Zero-point energy of HCdCl with the exact kinetic energy

In HCdCl, let ρ₁ and ρ₂ be the vectors from the central Cd to H and Cl, in units of 1.651 and 2.302 Å, and θ the angle between them. Put uᵢ = 1/|ρᵢ|, zᵢ = 1 − uᵢ and d = cos θ + 1. With the commonest isotopes and the centre of mass removed, in cm⁻¹,

H = −6.136∇₁² − 0.09097∇₂² − (0.233∇₁ + 0.1671∇₂)² + V₁ + V₂ + (6.136u₁² + 0.09097u₂²)(2250d − 50d²) + W,
V₁ = 142000z₁² − 23000z₁³ + 10000z₁⁶,
V₂ = 269000z₂² − 391000z₂³ + 20000000z₂⁶,
W = −5400z₁z₂.

The potential was fitted to B3LYP/def2-TZVPP gradients near equilibrium, except for the sixth powers, which were added to keep each Vᵢ above most of its quadratic term. The rounded numbers define H. Bound the lowest of its levels E₀ ≤ E₁ ≤ … with zero angular momentum. All claims are about this model, not about experiment.

Bounds, including any figure marked "at least", are rounded outwards (lower ones down, upper ones up), and the coefficients of inequalities in the safe direction. Gaps and percentages come from the printed bounds.

Three steps lead to a solvable operator below H. The term with the sum of gradients is the central Cd atom's kinetic energy, which is nonnegative and is dropped. By Sturm's theorem V₁ ≥ 127000z₁² and V₂ ≥ 219000z₂². And completing squares, −5400z₁z₂ ≥ −822z₁² − 8870z₂².

At zero angular momentum ψ depends only on the lengths ρᵢ and on c = cos θ, and on ρ₁ρ₂ψ each −∇ᵢ² acts as −∂²/∂ρᵢ² + uᵢ²L², with L² = −∂_c(1 − c²)∂_c. What is left therefore separates, since both bonds see the same angular operator L² + 2250d − 50d². Its lowest levels λ are at least 66.55 and 199.58, as found in Legendre polynomials with the potential among high degrees replaced by its minimum.

Each bond is then a Kratzer problem k(−∂²/∂ρ² + λu²) + Dz², with levels D(1 − g/n²) for g = D/k and n = v + ½ + √(g + λ + ¼), v = 0, 1, …. For Cd–H, k = 6.136 and D = 127000 − 822 = 126178, so g ≈ 20563.6 and the lowest has n − √g ≈ 0.732726 and an energy of at least 1279.63. For Cd–Cl, k = 0.09097 and D = 219000 − 8870 = 210130, so g ≈ 2309880 and the lowest has n − √g ≈ 0.521976 and an energy of at least 144.26. Adding the two bonds' energies at the same λ, for quanta (v₁, v₂, angular), gives E₀ ≥ 1423.89 from (0, 0, 0), E₁ ≥ 1699.85 from (0, 1, 0), E₂ ≥ 1975.26 from (0, 2, 0) and E₃ ≥ 2233.43 from (0, 0, 1) (100 ms).

That bound on E₀ is 102.2 under the best upper bound below, or 6.7% of E₀. In the best trial state below (uncertified), the central atom's kinetic energy accounts for 29.9 of it, the lowered stretching curves for 64.9 and the cross terms for 5.7; the other 1.7 is gained by relaxing the state.

Now take ρ₁^151.6 exp(−151ρ₁) ρ₂^1505.1 exp(−1504ρ₂) (1 − cos θ)^66 times a polynomial in ρ₁, ρ₂ and cos θ. All integrals are rational multiples of its norm (2.7 s). The Ritz energy ε is an upper bound, and with E₁ ≥ 1699.85 and the variance σ², Temple's lower bound is ε − σ²/(1699.85 − ε), provided that the denominator is positive.

degree | functions | ε | σ² | Temple's bound | gap/E₀
0 | 1 | 1526.3 | 371.3 | 1524.0 | 0.15%
2 | 10 | 1526.10 | 142.7 | 1525.26 | 0.055%
4 | 35 | 1526.0407 | 0.3372 | 1526.0386 | 0.00014%
6 | 84 | 1526.04059 | 0.0008451 | 1526.04058 | 6.6×10⁻⁷%

So 1526.04058 ≤ E₀ ≤ 1526.04059 for HCdCl. The harmonic frequencies of this H are 1875.4, 423.1, 423.1 and 357.2, and half their sum, 1539.4, is too high by at least 13. The best state has ⟨z₁⟩ = 0.0103, ⟨z₂⟩ = 0.00152 and ⟨d⟩ = 0.015, uncertified.

Gaps and ratios use the printed bounds unless stated. Intermediate decimals and uncertified values are each rounded from full precision, but the half sum and the gain from relaxing use the printed ones. The final lower bound is the row of degree 6.